The best order of 4 unequal screened charges in a linear harmonic trap

4 classical particles move on the x axis: 1 of kind A (charge q = 1, trap energy 1.5x²), 1 of kind B (charge q = 1, trap energy 2x²) and 2 of kind C (charge q = 2, trap energy 2x²). A pair at distance r adds qq′ exp(−r)/r. Find the order in the ground state, and enclose its energy E₀.

Bounds, including the cost of other orders, are rounded outwards (lower ones down, upper ones up), and the closest rival's energy down and its slack up. Percentages come from the printed bounds.

Clusters first. Write each trap energy as kx²/2. The k total 15, so Lagrange's identity bounds the trap energy below by Σ_pairs kk′r²/30, and each pair can be minimized alone.
pair | number | energy | best r | minimum
AB | 1 | (2/5)r² + exp(−r)/r | 0.976 | 0.7671
AC | 2 | (2/5)r² + 2 exp(−r)/r | 1.186 | 1.0777
BC | 2 | (8/15)r² + 2 exp(−r)/r | 1.095 | 1.2505
CC | 1 | (8/15)r² + 4 exp(−r)/r | 1.324 | 1.7388
So E₀ ≥ 7.16. The sum of a triple's three such pair energies has the minimum (certified as below) ABC 3.512 (×2), CAC 4.548 (×1), CBC 4.751 (×1). Each pair lies in 2 triples, and dividing the total by 2 gives E₀ ≥ 8.16.

In a fixed order each pair energy is convex in x′ − x, so it lies above its tangent at trial positions, a constant force qq′ e⁻ʳ(1 + r)/r². The particles then decouple. With G the net force on one from the others, minimizing kx²/2 − Gx gives E ≥ E_trial − Σ (kx − G)²/(2k) for that whole order. Take CABC at −1.03, −0.29, 0.25, 1. For each later particle, a row gives the distance, the pair energy and the force on that particle.
C₁ | 0.74, 1.2895, 3.032 | 1.28, 0.43443, 0.774 | 2.03, 0.25879, 0.386
A₂ | 0.54, 1.07916, 3.078 | 1.29, 0.42678, 0.758
B₃ | 0.75, 1.25964, 2.939
particle | G | kx | slack
C₁ | −4.192 | −4.12 | 0.00065
A₂ | −0.804 | −0.87 | 0.00073
B₃ | 0.913 | 1 | 0.00095
C₄ | 4.083 | 4 | 0.00086
The rows' pair energies sum to 1.98272 + 1.50594 + 1.25964, and the trap adds 4.37295. The minimum for CABC is therefore in [9.1180, 9.1213].

trial for CABC | lower | upper | gap/E₀
equal spacing 0.7 from −1.05, matched to the equilibrium | 7.7 | 9.4 | 19%
equilibrium rounded to 0.1 | 8.88 | 9.17 | 3.2%
equilibrium rounded to 0.01 | 9.1180 | 9.1213 | 0.036%
equilibrium rounded to 0.001 | 9.1208181 | 9.1208262 | 8.9×10⁻⁵%
Measured from the final upper bound, the cluster bounds leave 21% and 11%.

The closest rival, ACBC, taken at −1.16, −0.42, 0.26, 1.03, has the unbalanced forces 0.009, −0.063, 0.167, −0.113, so it can't go below its energy less its slack, 9.529 − 0.006 = 9.523. Certifying all 6 orders (up to reflection) at their equilibria, in interval arithmetic, took under 0.01 s.
rank | order | spacings | E, at least
1 | CABC | 0.74, 0.54, 0.76 | 9.1208245
2 | ACBC | 0.74, 0.69, 0.76 | 9.529
3 | ABCC | 0.61, 0.67, 0.90 | 9.719
4 | BCAC | 0.69, 0.68, 0.74 | 10.073
5 | BACC | 0.55, 0.67, 0.90 | 10.15
6 | ACCB | 0.73, 0.83, 0.69 | 10.54
The first equilibrium's energy is at most 9.1208246. So 9.1208245 ≤ E₀ ≤ 9.1208246, and the ground state is CABC. Any inequivalent order costs at least 0.40 more, about 4.4% of E₀.